Temple's bound or Lehmann's? 8 electrons in 6 orbitals of the anion [CH-]=S with its C–S bond stretched to 2.85 Å

The anion CHS⁻ (SMILES [CH-]=S), with its C–S bond stretched from 1.67 to 2.85 Å. It lies in the xy plane. We keep 8 electrons in 6 atom-centred combinations of RHF/6-31G orbitals, and freeze the other 16. They are 1 = p(C→S), 2 = p(S→C), 3 = sp(C), 4 = pz(S), 5 = p(S), 6 = pz(C).
H = Σ h_pq E_pq + ½ Σ (pq|rs) (E_pq E_rs − δ_qr E_ps), where E_pq = a†_p↑ a_q↑ + a†_p↓ a_q↓. It is defined by these rounded integrals, in millihartree, with h_pq = h_qp and (pq|rs) = (qp|rs) = (rs|pq). Any others are small, and are set to zero.
h11 = −2269, h22 = −2312, h33 = −2387, h44 = −2202, h55 = −2204, h66 = −2176, h12 = −26, h13 = −182, h15 = −3, h23 = −22, h25 = −6, h35 = −5, h46 = 1
(11|11) = 594, (11|22) = 236, (11|33) = 518, (11|44) = 198, (11|55) = 198, (11|66) = 530, (22|22) = 468, (22|33) = 195, (22|44) = 406, (22|55) = 406, (22|66) = 202, (33|33) = 638, (33|44) = 170, (33|55) = 170, (33|66) = 553, (44|44) = 448, (44|55) = 399, (44|66) = 176, (55|55) = 449, (55|66) = 175, (66|66) = 608
(12|12) = 6, (13|13) = 76, (16|16) = 36, (24|24) = 26, (25|25) = 26, (36|36) = 94, (45|45) = 25
(11|12) = −6, (11|13) = 42, (11|23) = 4, (11|46) = −3, (22|12) = −4, (22|13) = 28, (22|23) = −6, (33|12) = −13, (33|13) = −18, (33|15) = 2, (33|23) = 5, (33|25) = 3, (33|46) = −5, (44|12) = −6, (44|13) = 21, (44|23) = −5, (44|46) = −2, (55|12) = −6, (55|13) = 21, (55|23) = −5, (55|46) = −2, (66|12) = −11, (66|13) = 12, (66|23) = 5, (66|46) = −6
(12|13) = 5, (13|23) = −5, (16|24) = 3, (16|36) = 20, (24|36) = 3, (26|36) = 2

The aim is a narrow proved window on the lowest singlet level of one symmetry. The exact low levels and their states were computed first, by diagonalization. No proof relies on them, but they were used to pose the problem, and help to choose the symmetry, where to start, which bounds to try or keep and when to stop. A ket such as |u222d0⟩ is the normalized, spin-adapted configuration with those occupations n1, n2, …, where u and d are single electrons that raise and lower the running spin by ½ (Condon–Shortley phases, creators in orbital order). Numbers are shown rounded, so 0.00 need not be exactly zero, and bounds are rounded outwards. Any number whose inputs aren't all shown comes from unrounded values, and a list of the lowest or largest may stop within a tie.

Setting up
Every term of H conserves the parity of n4 + n6. E₁ ≤ E₂ ≤ … are the levels of H on the 57 singlet configurations of 8 electrons with n4 + n6 even.
Measure energies from ⟨ud2220|H|ud2220⟩ = −9770. The mean field of |ud2220⟩, F_pq = h_pq + Σ_r n_r [(pq|rr) − ½(pr|rq)], has F11 = 13, F22 = 117, F33 = −394, F44 = −50, F55 = −51, F66 = 252, F12 = −76, F13 = −67, F23 = −38.5 and F46 = −18, with the rest at most 5 in size.
The lowest diagonal energies:
  ⟨u222d0|H|u222d0⟩ = F22 − F55 + ½(22|22) − (22|55) − 1.5(12|12) + ½(25|25) = 117 + 51 + ½·468 − 406 − 1.5·6 + ½·26 = 0 (p(S) → p(S→C))
  |ud2220⟩ at 0, |022u2d⟩ at 14, |ud2u2d⟩ at 126

A trial state for E₁
Let ψ be the normalized lowest state in a trial space of selected configurations, with the mean μ (an upper bound), the residual r = (H − μ)ψ and the variance σ² = |r|². Select |ud2220⟩. Then μ = 0.0 and σ² = 37600. Adding a configuration f, with residual r and Δ = H_ff − μ, should lower μ by the second-order gain √(Δ²/4 + r²) − Δ/2 ≈ r²/Δ. Each addition cancels its share of σ², but brings new residuals.
Candidates to add:
  |2ud220⟩: r = 46, Δ = 215, gain 9.4, share 6%
  |202220⟩ (p(S→C) → p(C→S)): r = −109, Δ = 185, gain 50, share 32%
  |ud0222⟩ (sp(C)² → pz(C)²): r = 94, Δ = 514, gain 17, share 23.5%
  |022220⟩ (p(C→S) → p(S→C)): r = −106, Δ = 393, gain 27, share 30%
Add |202220⟩, |ud0222⟩ and |022220⟩, the best three of these for μ. Then μ = −81.88 and σ² = 6770. If the first level is E and the second is at least β > μ, then ⟨(H − E)(H − β)⟩ ≥ 0 gives Temple's bound E ≥ μ − σ²/(β − μ), whose last term is the loss.

How many states to follow
The eigenvalues θ₁ ≤ θ₂ ≤ … of H in a trial space of selected configurations (Ritz values) bound the levels from above. Their unit vectors φ_k, with the largest coefficient positive, have residuals r_k = (H − θ_k)φ_k outside that space. Select |u222d0⟩, |ud2220⟩, |022u2d⟩, |ud2u2d⟩, |202220⟩, |ud0222⟩, |022220⟩ and |2u22d0⟩. Their matrix's lower triangle:
  |u222d0⟩: 0
  |ud2220⟩: 0, 0
  |022u2d⟩: 0, −3, 14
  |ud2u2d⟩: 0, −25.5, −113.1, 126
  |202220⟩: 0, −109, 0, −3, 185
  |ud0222⟩: 0, 94, 0, 0, 0, 514
  |022220⟩: 1.4, −106, −21, 0, 6, 0, 393
  |2u22d0⟩: 75, −1, 0, 0, 0, 0, 0, 193
The lowest Ritz values are −92.4, −47.3, −25.7, 196.1 and 218.7, and |r₁|² = 8520. As no β can pass θ₂, Temple's bound for φ₁ must lose at least 8520/45 = 180. Lehmann's bound is Temple's for m states at once. If level m + 1 is at least β > θ_m, then levels 1 to m are at least the eigenvalues, in order, of the matrix L_kl = θ_k δ_kl − r_k·r_l/√((β − θ_k)(β − θ_l)).
Up to E₅, the exact levels have gaps of over 25 above E₁, E₂ and E₃. A proof was sought for each. To show Lehmann's bound, the gap above E₃ was picked, by comparing the results for two or more states. So follow three states.

A lower bound on E₄
Bounds on E₄ were sought with three model spaces from a greedy search, and the one below was picked by its result. Gershgorin's theorem, with positive weights w, comes from a square (w_g c_f ± w_f c_g)² in the amplitudes of each two coupled configurations. Outside a chosen model space, it puts H above the diagonal matrix G_f = H_ff − R_f/w_f, with R_f = Σ |H_fg| w_g over the others outside. If the model space has m configurations, then by min-max level m + 1 is at least the lowest row G_f.
Take |ud2220⟩, |022u2d⟩ and |u222d0⟩ as the model space. Equal weights give:
  |ud2u2d⟩: 126 − (116 to |202u2d⟩ + 65 to |2udu2d⟩ + 54 to |uu2d2d⟩ + 115 to 13 others) = −224
  |u22dud⟩: 146.5 − (80 to |2u2dud⟩ + 58 to |22udud⟩ + 53 to |u22udd⟩ + 46.2 to 8 others) = −91
  |0u22d2⟩: 301 − (129 to |uud2d2⟩ + 87 to |u022d2⟩ + 76 to |2u02d2⟩ + 162 to 9 others) = −153
The other 51 rows are at least −141. So E₄ ≥ −224. No weights can lift every row above a configuration's second-order energy, the lowest root of t = H_ff − Σ H_fg²/(H_gg − t), since each neighbour g needs w_g ≥ |H_fg| w_f/(H_gg − t). The lowest root, for |ud2u2d⟩, is t = 126 − 54²/(176 − t) − 116²/(816 − t) − 65²/(319 − t) − … = 57. The true limit for weights is 8 (computed), the lowest level outside the model space if every coupling is made negative. To reach a target t, start at w = 1 and keep raising each weight to the first whole number above R_f/(H_ff − t).
Take the target t = −15, which bisection finds to be the highest multiple of 5 that weights of up to 10 reach. 15 rows fall short, the worst needing 350/141 = 2.5 for |ud2u2d⟩, 237/161.5 = 1.5 for |u22dud⟩ and 310/200 = 1.55 for |202220⟩. The weights settle at 10 for |ud2u2d⟩; 7 for |uu2d2d⟩; 6 for |2udu2d⟩; 5 for |202220⟩ and |u2du2d⟩; 2 to 4 for 30 more; 1 elsewhere. For example:
  |ud2u2d⟩: 126 − (65·6 to |2udu2d⟩ + 54·7 to |uu2d2d⟩ + 641 to 14 others)/10 = −15
  |uu2d2d⟩: 176 − (54·10 to |ud2u2d⟩ + 85·4 to |2uud2d⟩ + 338 to 11 others)/7 = 2
So E₄ ≥ −15.

Trial states for E₁
Select |u222d0⟩, |ud2220⟩, |022u2d⟩, |ud2u2d⟩, |202220⟩, |ud0222⟩, |022220⟩ and |2u22d0⟩, and follow three states. Then θ = (−92.4, −47.3, −25.7) and |r|² = (8520, 14000, 10700). Here φ₁ = 0.80|ud2220⟩ + 0.36|022u2d⟩ + 0.31|202220⟩ + 0.29|ud2u2d⟩ + …; φ₂ = 0.77|022u2d⟩ + 0.44|ud2u2d⟩ − 0.41|ud2220⟩ − 0.19|202220⟩ + …; φ₃ = 0.95|u222d0⟩ − 0.32|2u22d0⟩ + 0.01|ud2220⟩ + 0.01|202220⟩ + …. With β = −15, L11 = −92.4 − 8520/77.4 = −202.5, L22 = −47.3 − 14000/32.3 = −480.7, L33 = −25.716 − 10696.4/10.716 = −1023.9, L12 = −4080/√(77.4·32.3) = −81.6, L13 = 39.7/√(77.4·10.716) = 1.4 and L23 = 59.1/√(32.3·10.716) = 3.2. Its eigenvalues give E₁ ≥ −1024, E₂ ≥ −503 and E₃ ≥ −181. From here, aim for a window of at most 5 on E₁.
Large residuals:
  |22u2d0⟩: H_ff = 234, r₁ = −0.10, r₂ = 0.19, r₃ = 0.95·39 − 0.32·35 = 26
  |2u02d2⟩: H_ff = 761, r₁ = 0.05, r₂ = −0.21, r₃ = −0.32·94 − 0.0018·3 = −30
  |200222⟩: H_ff = 749, r₁ = 0.31·94 + 0.124·110 = 43, r₂ = −25, r₃ = 0.70
  |u22udd⟩: H_ff = 207.5, r₁ = −0.59, r₂ = −0.75, r₃ = 0.95·20 + 0.32·3.7 + 0.0049·1.2 = 20
  |u2du2d⟩: H_ff = 254, r₁ = −28, r₂ = −0.77·112 + 0.44·40 − 0.41·2.1 + 0.069·2.1 = −69, r₃ = 0.49
  |u202d2⟩: H_ff = 518, r₁ = −1.4, r₂ = 1.2, r₃ = 0.95·94 − 0.0018·6 = 89
This step's goal is to bring the window on E₁ below 4.6. Steps of up to four configurations were tried, but the best of each size falls short of that, so settle for a smaller one. Add |u2du2d⟩ and |u202d2⟩, the best two of these for the window on E₁. Then θ = (−95.9, −62.8, −40.0) and |r|² = (7980, 7310, 3370). With β = −15, L11 = −95.89 − 7980/80.9 = −195, L22 = −62.8 − 7310/47.8 = −216, L33 = −40.0 − 3370/25.0 = −175, L12 = −1410/√(80.9·47.8) = −22.7, L13 = −65.1/√(80.9·25.0) = −1.4 and L23 = 197/√(47.8·25.0) = 5.7. Its eigenvalues give E₁ ≥ −231, E₂ ≥ −183 and E₃ ≥ −173. Choosing by |r₃| gives θ = (−92.4, −47.3, −42.1), |r|² = (8520, 14000, 1620), E₁ ≥ −503.
Large residuals:
  |220u2d⟩: H_ff = 538, r₁ = 37, r₂ = 50, r₃ = −0.44
  |2udu2d⟩: H_ff = 319, r₁ = 25, r₂ = 30, r₃ = −0.22
  |2u02d2⟩: H_ff = 761, r₁ = 0.29, r₂ = −0.59, r₃ = −40
  |202u2d⟩: H_ff = 816, r₁ = −43, r₂ = −23, r₃ = −0.13
  |200222⟩: H_ff = 749, r₁ = 38, r₂ = −32, r₃ = 0.85
  |u2d220⟩: H_ff = 655, r₁ = 18, r₂ = −23, r₃ = 5.5
  |uu2d2d⟩: H_ff = 176, r₁ = −16, r₂ = −17, r₃ = 0.10
  |022022⟩: H_ff = 339, r₁ = −15, r₂ = −20, r₃ = 0.18
  |020222⟩: H_ff = 857, r₁ = 28, r₂ = −18, r₃ = 0.83
This step's goal is to bring the window on E₁ below 4.6. Steps of up to six configurations were tried, but the best of each size falls short of that. Add all but |u2d220⟩, |uu2d2d⟩ and |022022⟩, the best six of these for the window on E₁. Then θ = (−105.0, −71.5, −42.1) and |r|² = (1760, 1830, 1580). With β = −15, L11 = −104.987 − 1759.1/89.987 = −124.54, L22 = −71.52 − 1828/56.52 = −103.86, L33 = −42.11 − 1584/27.11 = −100.5, L12 = −247/√(89.987·56.52) = −3.5, L13 = −2.39/√(89.987·27.11) = −0.048 and L23 = −148/√(56.52·27.11) = −3.8. Its eigenvalues give E₁ ≥ −125.2, E₂ ≥ −105.9 and E₃ ≥ −98. Choosing by |r₂| gives θ = (−105.2, −72.6, −40.0), |r|² = (2060, 1540, 3340), E₁ ≥ −173.8.
The largest |r| are 28 on |22u2d0⟩, 24 on |u2d220⟩ and 20 on |2ud220⟩. Totals above each cut:
  above 20: two configurations, gain 0.25, 0.78, 2.9, share 11%, 31%, 53%
  above 10: eight configurations, gain 3.5, 3.3, 4.4, share 90%, 81%, 77%
  above 5: 18 configurations, gain 4.0, 4.2, 5.6, share 98%, 97%, 99%
Here the gains are second-order estimates, and the shares are parts of |r|², for each state in turn. This step's goal is to bring the window on E₁ below 4.6. Of the cuts on |r| that were tried (20 and 10), take the highest that meets the goal. Add all above 10, and then any whose new residuals are above it, which takes the trial space from 16 to 29 configurations. Then θ = (−108.74, −74.83, −49.01) and |r|² = (337, 451, 116). With β = −15, L11 = −108.737 − 337.4/93.7 = −112.34, L22 = −74.83 − 451/59.8 = −82.4, L33 = −49.01 − 116.5/34.0 = −52.44, L12 = 31.0/√(93.7·59.8) = 0.41, L13 = −12.6/√(93.7·34.0) = −0.22 and L23 = −14.6/√(59.8·34.0) = −0.32. Its eigenvalues give E₁ ≥ −112.35, E₂ ≥ −82.4 and E₃ ≥ −52.44.

Result
Here φ₁ = 0.62|ud2220⟩ + 0.57|022u2d⟩ + 0.39|ud2u2d⟩ + 0.24|202220⟩ + …; φ₂ = 0.64|ud2220⟩ − 0.60|022u2d⟩ − 0.27|ud2u2d⟩ + 0.27|202220⟩ + …; φ₃ = 0.92|u222d0⟩ − 0.29|2u22d0⟩ − 0.16|u202d2⟩ − 0.11|22u2d0⟩ + ….
So E₁ lies in [−112.35, −108.73], a window of 3.62. Also E₂ lies in [−82.4, −74.83] and E₃ lies in [−52.44, −49.01]. Diagonalization gives E₁ = −109.40, E₂ = −75.9, E₃ = −49.30 and E₄ = 89 (computed). Even with the exact E₂ as β, Temple's bound for φ₁ would lose 337/33 = 10.